Relaxation rate of a birth–death process with inflow

A count n = 0, 1, 2, … rises by one at rate b(n) = 8 (inflow) and falls by one at rate d(n) = 0.05n(n − 1)(n − 2) + 3 min(n, 2) (three-body loss + service). Bound the generator's gap Δ, with no cut-off on n.

Bounds are rounded outwards (lower ones down, upper ones up), and the constant B in Hardy's inequality is rounded up. Percentages come from the printed bounds.

For any observable f, the differences f(n+1) − f(n) decay under a tridiagonal matrix whose row n is −d(n), a(n) = b(n) + d(n+1), −b(n+1). Constants drop out, so its lowest level is Δ. A positive trial vector with successive ratios v(n) gives Chen's Barta-type bound Δ ≥ inf κ(n), κ = a(n) − d(n)/v(n−1) − b(n+1)v(n).
With v = 1, κ = 0.15n² − 0.15n for n ≥ 2, and runs 3, 3, 0.3, 0.9, 1.8, 3, …. Its least value is at n = 2, so Δ ≥ 3/10.

From π(n+1)/π(n) = b(n)/d(n+1), the equilibrium π runs 0.038, 0.101, 0.135, 0.172, 0.191, 0.170, 0.113, 0.055, 0.019, 0.0049, …, with median 4. Hardy's inequality gives Δ ≥ 1/(4B), where B is the largest product of a tail's probability and the resistance Σ1/(πb) between it and the median. From the unrounded π, the largest on each side are 0.275 × 1.65 for n ≤ 2 and 0.193 × 1.39 for n ≥ 6. So Δ ≥ 1/(4 × 0.454) ≥ 0.550.

To force κ ≥ x, take p(n) = b(n+1)v(n) from the pivots p(n) = a(n) − x − b(n)d(n)/p(n−1):
n | b | d | a | p at x = 1.95, rounded down | at 1.97, up
0 | 8 | 0 | 11 | 9.05 | 9.03
1 | 8 | 3 | 14 | 9.39 | 9.38
2 | 8 | 6 | 14.3 | 7.23 | 7.22
3 | 8 | 6.3 | 15.2 | 6.27 | 6.25
4 | 8 | 7.2 | 17 | 5.86 | 5.82
5 | 8 | 9 | 20 | 5.76 | 5.66
6 | 8 | 12 | 24.5 | 5.88 | 5.57
7 | 8 | 16.5 | 30.8 | 6.4 | 5.14
8 | 8 | 22.8 | 39.2 | 8.75 | 1.75
9 | 8 | 31.2 | 50 | – | −94.5
As p(8) ≥ b(9), continue with v = 1. Then κ(9 + j) − 1.95 ≥ 0.15j² + 2.55j + 8.85 ≥ 0, so Δ ≥ 1.95. The pivot −94.5 shows that a finite block has a level at or below 1.97, so Δ ≤ 1.97.

The same two tests, with x optimized:
pivots kept | tail v | Δ ≥ | Δ ≤ | width over the best upper bound | seconds
2 | 1 | 0.299 | 7.38 | 361% | 0.04
3 | 1 | 0.899 | 4.93 | 206% | 0.03
5 | 1 | 1.41 | 2.68 | 65% | 0.04
7 | 1 | 1.878 | 2.08 | 10% | 0.04
9 | 1 | 1.9578 | 1.9672 | 0.48% | 0.04
10 | 1 | 1.96047 | 1.96185 | 0.070% | 0.04
12 | 1 | 1.96086 | 1.96088 | 0.0010% | 0.04

So 1.96086 ≤ Δ ≤ 1.96088, a width of 0.0010% of the upper bound. Hardy reaches 28% of that bound, and v = 1 reaches 15%. The test function n has ⟨b⟩/Var n ≈ 8.00/3.77, about 1.08 times that bound (uncertified).